H₄³⁺ as a kite: a lower bound from the local energy, built term by term

An electron moves around these fixed nuclei, with positions (x, y, z) in bohr:
  1: charge 1 at (1.05, 0, 0)
  2: charge 1 at (−0.75, 0, 0)
  3: charge 1 at (−0.15, 0.6, 0)
  4: charge 1 at (−0.15, −0.6, 0)
E is the ground-state energy. In atomic units, without the constant repulsion between the nuclei, H = −∇²/2 + V, where V is the sum over the nuclei of −(charge)/(distance from the nucleus). Write Δ for ∇².
A variational calculation with many Gaussians gives E ≈ −3.3198 (computed). The task is to prove a lower bound without a basis set.

Terms that are alike share a coefficient, and are written as sums:
  Σ is over all the nuclei
  Σ_A is over nucleus 1
  Σ_B is over nucleus 2
  Σ_C is over nuclei 3 and 4
  Σ_K is over the pairs (2, 3) and (2, 4), 0.85 apart
  Σ_L is over the pair (3, 4), 1.2 apart
  Σ_M is over the pairs (1, 3) and (1, 4), 1.3 apart
  Σ_N is over the pair (1, 2), 1.8 apart
Inside a sum, a is the electron's distance from the first nucleus and b from the second. So |∇a| = 1 and Δa = 2/a, and c = ∇a·∇b is the cosine of the angle between the directions to the two nuclei. Also r² = x² + y² + z².

The local energy of φ = exp(−S) is
  W = Hφ/φ = V + ΔS/2 − |∇S|²/2.
For any state ψ, integration by parts gives ⟨ψ|H − W|ψ⟩ = ∫|∇ψ − ψ∇φ/φ|²/2 ≥ 0, so E ≥ inf W (Barta's inequality). Here S must be finite inside the region. It may have cusps, but no kink across a surface, which would add a delta function to W. W is concave in the coefficients of S, so optimizing them is a convex problem with one constraint for each configuration, and only a few constraints are active. Adding a multiple of f to S changes W at the rate Δf/2 − ∇S·∇f. It can raise the best bound by at most its coefficient times the sum of these rates, weighted by the active constraints' Lagrange multipliers. Limits are for ε → 0⁺. Where W diverges, the constraint is that its leading coefficient is not negative, and the rates are those of that coefficient. The rates use the printed coefficients. Multipliers and optimized values are only computed. The multipliers add up to 1, apart from those where W diverges, and negligible ones are left out. “Proved” means that W ≥ the bound was verified for all configurations by interval arithmetic on boxes, with 1/r as a coordinate far away, and with each pole bounded through its coefficient. Proved bounds are rounded down, and the gaps and their percentages come from the bounds and E as printed.

Start with S = α Σ_A(a) + β Σ_B(a) + γ Σ_C(a), a product of orbitals on all the nuclei. W's poles at the nuclei must not be negative, so α ≥ 1, β ≥ 1 and γ ≥ 1. But far away all the ∇a are parallel, so |∇S|² tends to at least 16, and the best bound is only −8. S needs each cusp only near its own nucleus.

Each new term comes from a scan of simple ones, with additive constants sized from the variational calculation. Every candidate in turn is added, with all the coefficients roughly optimized, and one is picked by how close its bound comes to the computed E, with a penalty for a long formula. The other candidates shown are sampled afterwards, favouring those that gain, but leaving out any that beat it or nearly tie. Pairs of the candidates shown are tried too, though some may be skipped. A pair is kept only if it looks clearly better than those tried that include the term picked and have no tiny coefficient. The search also tries dropping a term that it added earlier, or changing any additive constant in it. These tries are reported only when they are adopted.

Round 1. About 260 candidates are tried for a term δf, including these:
  f = x²y²/(0.2 + r²)², Δf = 2x²/(0.2 + r²)² + 2y²/(0.2 + r²)² − 44x²y²/(0.2 + r²)³ + 24r²x²y²/(0.2 + r²)⁴.
  f = Σ_L(1/(a + b)), Δf = Σ_L(−2/(a(a + b)²) − 2/(b(a + b)²) + 4(1 + c)/(a + b)³).
  f = ln(Σ(exp(−1.2a))), for which, with m for the sum, ∇m = Σ((−1.2 exp(−1.2a))∇a), Δm = Σ((1.44 − 2.4/a) exp(−1.2a)) and Δf = Δm/m − |∇m|²/m².
  f = Σ_L(ln(2 + (a − b)²)), Δf = Σ_L(4(a − b)/(a(2 + (a − b)²)) − 4(a − b)/(b(2 + (a − b)²)) + 4(1 − c)/(2 + (a − b)²) + 8(a − b)²(c − 1)/(2 + (a − b)²)²).
  f = x²y²/(0.5 + r²)³, Δf = 2x²/(0.5 + r²)³ + 2y²/(0.5 + r²)³ − 66x²y²/(0.5 + r²)⁴ + 48r²x²y²/(0.5 + r²)⁵.
  f = Σ_N((a − b)⁴), Δf = Σ_N(8(a − b)³/a − 8(a − b)³/b + 24(1 − c)(a − b)²).
  f = Σ_N(a/(a + b)), Δf = Σ_N(2/(a(a + b)) − 2(2 + c)/(a + b)² − 2a/(b(a + b)²) + 4a(1 + c)/(a + b)³).
With all the coefficients optimized again:
  f | best δ | bound
  x²y²/(0.2 + r²)² | no gain (meaning under about 1% of what is left to gain)
  Σ_L(1/(a + b)) | −0.47 | −6.21
  ln(Σ(exp(−1.2a))) | −1.3 | −3.44
  Σ_L(ln(2 + (a − b)²)) | −1.2 | −4.70
  x²y²/(0.5 + r²)³ | no gain
  Σ_N((a − b)⁴) | −0.046 | −4.18
  Σ_N(a/(a + b)) | no gain
Keep ln(Σ(exp(−1.2a))), so that S = α Σ_A(a) + β Σ_B(a) + γ Σ_C(a) + δ ln(Σ(exp(−1.2a))).
With δ = −1.29, γ = 0.2, β = 0.2 and α = 0.06, E ≥ −3.441 is proved, which leaves a gap of 0.12 to the computed E.
At the optimum, the active constraints are:
  (1) (−0.12, 0, 0.56), 0.82 from nuclei 3 and 4: multiplier 0.56
  (2) (0.03, 0.89, 0), 0.34 from nucleus 3: multiplier 0.3
  (3) (−1.01, 0, 0), 0.26 from nucleus 2: multiplier 0.14

Round 2. About 220 candidates are tried for a term ηf, including these:
  f = Σ_K((a − b)⁴), Δf = Σ_K(8(a − b)³/a − 8(a − b)³/b + 24(1 − c)(a − b)²).
  f = √(2 + r²), Δf = 3/√(2 + r²) − r²/((2 + r²)√(2 + r²)).
  f = Σ_M(ln(a + b)), Δf = Σ_M(2/(a(a + b)) + 2/(b(a + b)) − 2(1 + c)/(a + b)²).
  f = Σ_L(ln(2 + ab)), Δf = Σ_L(2a/(b(2 + ab)) + 2b/(a(2 + ab)) + 2c/(2 + ab) − a²/(2 + ab)² − b²/(2 + ab)² − 2abc/(2 + ab)²).
  f = √(0.2 + r²), Δf = 3/√(0.2 + r²) − r²/((0.2 + r²)√(0.2 + r²)).
With all the coefficients optimized again:
  f | rates at (1), (2), (3) | weighted sum | best η | bound
  Σ_K((a − b)⁴) | 0.0058, −4.5, −7.2 | −2.4 | −0.0069 | −3.427
  √(2 + r²) | 0.44, −0.17, −0.41 | 0.14 | 0.71 | −3.368
  Σ_M(ln(a + b)) | 0.019, −0.38, −1.8 | −0.36 | −0.054 | −3.421
  Σ_L(ln(2 + ab)) | 0.036, 0.54, −0.52 | 0.11 | 0.19 | −3.424
  √(0.2 + r²) | 0.58, −0.55, −0.87 | 0.038 | no gain
Keep √(2 + r²), so that S = α Σ_A(a) + β Σ_B(a) + γ Σ_C(a) + δ ln(Σ(exp(−1.2a))) + η√(2 + r²).
With η = 0.7, δ = −1.5, γ = 0.02, β = 0.053 and α = −0.11, E ≥ −3.37 is proved, which leaves a gap of 0.050.
At the optimum, the active constraints are:
  (1) (0.12, 0.95, 0), 0.44 from nucleus 3: multiplier 0.53
  (2) (−0.33, 0, 0), 0.42 from nucleus 2: multiplier 0.29
  (3) (0.1, 1.7, 0), 1.1 from nucleus 3: multiplier 0.1
  (4) (−1.1, 0, 0), 0.35 from nucleus 2: multiplier 0.08

Round 3. About 210 candidates are tried for a term ζf, including these:
  f = ln(2 Σ_A(exp(−2a)) + Σ_B(exp(−2a)) + Σ_C(exp(−2a))).
  f = Σ_M((a − b)²/(a + b)²), Δf = Σ_M(4(a − b)/(a(a + b)²) − 4(a − b)/(b(a + b)²) + 4(1 − c)/(a + b)² − 4(a − b)²/(a(a + b)³) − 4(a − b)²/(b(a + b)³) + 12(1 + c)(a − b)²/(a + b)⁴).
  f = (x³ − 3xy²)/(2 + r²)³, Δf = −54x³/(2 + r²)⁴ + 162xy²/(2 + r²)⁴ + 48r²x³/(2 + r²)⁵ − 144r²xy²/(2 + r²)⁵.
  f = Σ_N((a − b)⁴).
  f = Σ_K(1/(a² + b²)), Δf = Σ_K(−12/(a² + b²)² + 8a²/(a² + b²)³ + 8b²/(a² + b²)³ + 16abc/(a² + b²)³).
  f = ln(Σ_A(exp(−2a)) + Σ_B(exp(−2a)) + 2 Σ_C(exp(−2a))).
With all the coefficients optimized again:
  f | rates at (1), (2), (3), (4) | weighted sum | best ζ | bound
  ln(2 Σ_A(exp(−2a)) + Σ_B(exp(−2a)) + Σ_C(exp(−2a))) | 0.56, −1.6, 3.0, −0.24 | 0.11 | 0.18 | −3.354
  Σ_M((a − b)²/(a + b)²) | 0.84, −0.032, 0.28, 0.28 | 0.49 | 0.014 | −3.363
  (x³ − 3xy²)/(2 + r²)³ | 0.17, 0.042, 0.029, 0.28 | 0.13 | 0.086 | −3.361
  Σ_N((a − b)⁴) | 0.0196, 17.2, 0.0116, −55.8 | 0.54 | no gain
  Σ_K(1/(a² + b²)) | 2.7, −19, 0.86, 5.6 | −3.5 | −0.0013 | −3.366
  ln(Σ_A(exp(−2a)) + Σ_B(exp(−2a)) + 2 Σ_C(exp(−2a))) | 0.0586, −1.53, 2.89, 0.298 | −0.10 | −0.080 | −3.363
Keep ln(2 Σ_A(exp(−2a)) + Σ_B(exp(−2a)) + Σ_C(exp(−2a))), so that S = α Σ_A(a) + β Σ_B(a) + γ Σ_C(a) + δ ln(Σ(exp(−1.2a))) + η√(2 + r²) + ζ ln(2 Σ_A(exp(−2a)) + Σ_B(exp(−2a)) + Σ_C(exp(−2a))).
With ζ = 0.2, η = 0.7, δ = −2.03, γ = −0.051, β = −0.01 and α = −0.149, E ≥ −3.356 is proved, which leaves a gap of 0.036.
At the optimum, the active constraints are:
  (1) (−0.1, 1, 0), 0.40 from nucleus 3: multiplier 0.36
  (2) (−0.3, 0, 0), 0.45 from nucleus 2: multiplier 0.24
  (3) (0.4, 0, 0), 0.65 from nucleus 1: multiplier 0.14
  (4) (−1.15, 0, 0), 0.40 from nucleus 2: multiplier 0.14
  (5) (−0.1, 1.7, 0), 1.1 from nucleus 3: multiplier 0.12

Round 4. About 200 candidates are tried for a term κf, including these:
  f = Σ_A(ln(0.2 + a²)), Δf = Σ_A(6/(0.2 + a²) − 4a²/(0.2 + a²)²).
  f = z²/(2 + r²)², Δf = 2/(2 + r²)² − 28z²/(2 + r²)³ + 24r²z²/(2 + r²)⁴.
  f = Σ_N(ab/(0.2 + a + b)), Δf = Σ_N(2a/(b(0.2 + a + b)) + 2b/(a(0.2 + a + b)) + 2c/(0.2 + a + b) − 2a(2 + c)/(0.2 + a + b)² − 2b(2 + c)/(0.2 + a + b)² + 4ab(1 + c)/(0.2 + a + b)³).
  f = Σ_N(1/(2 + ab)), Δf = Σ_N(−2a/(b(2 + ab)²) − 2b/(a(2 + ab)²) − 2c/(2 + ab)² + 2a²/(2 + ab)³ + 2b²/(2 + ab)³ + 4abc/(2 + ab)³).
With all the coefficients optimized again:
  f | rates at (1), (2), (3), (4), (5) | weighted sum | best κ | bound
  Σ_A(ln(0.2 + a²)) | −0.964, 0.843, 4.38, −1.62, −1.45 | 0.068 | 0.0079 | −3.354
  z²/(2 + r²)² | 0.11, 0.23, 0.21, 0.091, 0.042 | 0.14 | 0.098 | −3.345
  Σ_N(ab/(0.2 + a + b)) | −0.56, 0.63, 0.43, 0.071, −0.79 | −0.075 | −0.35 | −3.338
  Σ_N(1/(2 + ab)) | 0.21, −0.27, −0.22, 0.14, 0.22 | 0.026 | 0.10 | −3.353
Keep Σ_N(ab/(0.2 + a + b)), so that S = α Σ_A(a) + β Σ_B(a) + γ Σ_C(a) + δ ln(Σ(exp(−1.2a))) + η√(2 + r²) + ζ ln(2 Σ_A(exp(−2a)) + Σ_B(exp(−2a)) + Σ_C(exp(−2a))) + κ Σ_N(ab/(0.2 + a + b)).
With κ = −0.35, ζ = 0.18, η = 0.5, δ = −2.09, γ = −0.12, β = 0.2058 and α = −0.0008, E ≥ −3.3387 is proved, which leaves a gap of 0.019.
At the optimum, the active constraints are:
  (1) (0.1, 1, 0.2), 0.51 from nucleus 3: multiplier 0.37
  (2) (−0.64, 0, 0.31), 0.33 from nucleus 2: multiplier 0.26
  (3) (0.1, 0, 1.3), 1.5 from nuclei 3 and 4: multiplier 0.19
  (4) (−0.09, 0.35, 0), 0.26 from nucleus 3: multiplier 0.14
  (5) (0.5, 0, 0), 0.55 from nucleus 1: multiplier 0.04

Round 5. About 200 candidates are tried for a term νf, including these:
  f = x²y²/(2 + r²)³, Δf = 2x²/(2 + r²)³ + 2y²/(2 + r²)³ − 66x²y²/(2 + r²)⁴ + 48r²x²y²/(2 + r²)⁵.
  f = x²y²/(0.5 + r²)², Δf = 2x²/(0.5 + r²)² + 2y²/(0.5 + r²)² − 44x²y²/(0.5 + r²)³ + 24r²x²y²/(0.5 + r²)⁴.
  f = Σ_K((a − b)²), Δf = Σ_K(12 − 4a/b − 4b/a − 4c).
  f = ln(0.5 Σ_A(exp(−2a)) + Σ_B(exp(−2a)) + Σ_C(exp(−2a))).
With all the coefficients optimized again:
  f | rates at (1), (2), (3), (4), (5) | weighted sum | best ν | bound
  x²y²/(2 + r²)³ | 0.028, 0.026, 0.00020, 0.013, 0.022 | 0.020 | 0.21 | −3.3345
  x²y²/(0.5 + r²)² | 0.33, 0.40, 0.0021, 0.28, 0.44 | 0.28 | 0.016 | −3.3343
  Σ_K((a − b)²) | −1.6, 0.087, 0.61, 0.65, 0.27 | −0.35 | −0.0022 | −3.3377
  ln(0.5 Σ_A(exp(−2a)) + Σ_B(exp(−2a)) + Σ_C(exp(−2a))) | 0.76, −1.6, 2.7, −3.6, −0.26 | −0.14 | −0.030 | −3.3352
Keep x²y²/(0.5 + r²)², so that S = α Σ_A(a) + β Σ_B(a) + γ Σ_C(a) + δ ln(Σ(exp(−1.2a))) + η√(2 + r²) + ζ ln(2 Σ_A(exp(−2a)) + Σ_B(exp(−2a)) + Σ_C(exp(−2a))) + κ Σ_N(ab/(0.2 + a + b)) + νx²y²/(0.5 + r²)².
With ν = 0.017, κ = −0.26, ζ = 0.184, η = 0.54, δ = −2.07, γ = −0.1006, β = 0.1528 and α = −0.0348, E ≥ −3.3348 is proved, which leaves a gap of 0.015.

So far, S = −0.0348 Σ_A(a) + 0.1528 Σ_B(a) − 0.1006 Σ_C(a) − 2.07 ln(Σ(exp(−1.2a))) + 0.54√(2 + r²) + 0.184 ln(2 Σ_A(exp(−2a)) + Σ_B(exp(−2a)) + Σ_C(exp(−2a))) − 0.26 Σ_N(ab/(0.2 + a + b)) + 0.017x²y²/(0.5 + r²)²
gives E ≥ −3.3348. The gap is 0.45% of the binding energy, −E.

The search went further. Those steps are left out, as each gained little or was not proved, but they did lead to a better bound. The best one proved is E ≥ −3.3329, which leaves a gap of 0.013, and comes from
  S = −0.057 Σ_A(a) + 0.1197 Σ_B(a) − 0.0823 Σ_C(a) − 2.019 ln(Σ(exp(−1.2a))) + 0.55√(2 + r²) + 0.18 ln(2 Σ_A(exp(−2a)) + Σ_B(exp(−2a)) + Σ_C(exp(−2a))) − 0.2 Σ_N(ab/(0.2 + a + b)) + 0.021x²y²/(0.5 + r²)² − 0.03 ln(Σ(1/(1 + a²))).